The ground-state spin of Fe₆ as a sulfide-bridged prismane

All 6 sites are Fe²⁺ (s = 2). H = Σ J Sᵢ·Sⱼ over 12 bonds (model values, cm⁻¹):
J = 150 on 1–3, 1–5, 2–4, 2–6, 3–5, 4–6
J = 50 on 1–2, 1–6, 2–3, 3–4, 4–5, 5–6
Without diagonalizing, which total spin from 0 to 12 has the least energy E(S)? M is the total Sᶻ.

Bounds are rounded outwards (lower ones down, upper ones up). Differences and the percentage come from the printed bounds.

Lieb–Mattis fails on the loop 1–2–3–1, with its 3 antiferromagnetic bonds. A best collinear state turns 2, 5 down and frustrates 1–3, 1–6, 3–4, 4–6, for an energy −4800 + 2×1600 = −1600 and |M| = 4. Others tie with it at |M| = 0.

S(A) sums the spins on the sites A, and a ⊗ b → c gives the sizes of two spins and of their sum. In a coupled state Sᵢ acts as gᵢS(A) (projection theorem), with g = 1 at first. Joining A to B adds the energy K times the product S(A)·S(B), where K = Σ J gᵢgⱼ over the bonds between them:
  Align S(1,4) to 4: g = 1/2.
  Align S(2,5) to 4: g = 1/2.
  Align S(3,6) to 4: g = 1/2.
  S(1,4) with S(2,5), 4 ⊗ 4 → 4: product (20 − 20 − 20)/2 = −10, K = 2×50×(1/2)×(1/2) + 2×150×(1/2)×(1/2) = 100, energy −1000; g scales by 1/2 and 1/2.
  S(1,2,4,5) with S(3,6), 4 ⊗ 4 → 0: product (0 − 20 − 20)/2 = −20, K = 4×150×(1/4)×(1/2) + 4×50×(1/4)×(1/2) = 100, energy −2000.
So min E ≤ −1000 − 2000 = −3000, with S = 0. A matrix-product state certifies E(0) ≤ −3093.9. Any sector with a lower bound above that is out.

Split H − 400M into solvable pieces, whose minima add up to a lower bound. M′ is a piece's own M:
  12.5 S(1,2,3)² − 50M′ is least at spin 1: 12.5×2 − 50×1 = −25; likewise S(1,2,6)², S(1,5,6)², S(2,3,4)², S(3,4,5)² and S(4,5,6)²
  62.5 S(1,3,5)² − 250M′ is least at spin 1: 62.5×2 − 250×1 = −125; likewise S(2,4,6)²
Bonds in several pieces get their full J: 2×25 = 50 on 1–2; 125 + 25 = 150 on 1–3 (and bonds equivalent by symmetry). The pieces' fields total 250 + 3×50 = 400 on every site. Subtract the squares' s(s+1) terms, 3600. The sum is −6×25 − 2×125 − 3600 = −4000, so at M = S, E(S) ≥ −4000 + 400S. That reaches −3093.9 at S ≈ 2.27, and excludes S ≥ 3.

A moment bound minimizes ⟨H⟩ requiring only ⟨O†O⟩ ≥ 0 for spin polynomials O of a given degree (at degree 3, scalars and vectors on connected sites), and that S² acts as S(S+1) in the moments used. Optimality adds two facts about a sector's lowest state: ⟨[H, Sᵢ·Sⱼ×Sₖ]⟩ = 0, and ⟨[O, [H, O]]⟩ ≥ 0 for O = Σ c Sᵢ·Sⱼ. Certified bounds on E(S) (costs are for S = 0), with a dash where one wasn't run:
S | multiplets | degree 1 (3 moments, <0.1 s) ≥ | degree 2 (20, <0.1 s) ≥ | + optimality (20, <0.1 s) ≥ | + degree 3 (91, 1 s) ≥ | trial ≤
0 | 65 | −3600.1 | −3129.4 | −3127.1 | −3096.2 | −3093.9
1 | 180 | −3500.1 | −3027.7 | −3026.1 | −2995.6 | −2992.4
2 | 260 | −3300.1 | −2824.4 | – | – | –
The spins not listed are already excluded.

Degree 1 removes none; degree 2 removes S = 1 and 2. E(0) is enclosed to 2.3 cm⁻¹ (0.074% of 3093.9). So the ground state has S = 0. The lowest level of another spin lies between −2995.6 + 3093.9 = 98.3 and −2992.4 + 3096.2 = 103.8 cm⁻¹ higher.

Uncertified, symmetrized ⟨Sᵢ·Sⱼ⟩ at S = 0 in the last relaxation (trial state in brackets), for one bond of each symmetry class: −2.04 (−2.06) on 1–2, −2.76 (−2.75) on 1–3.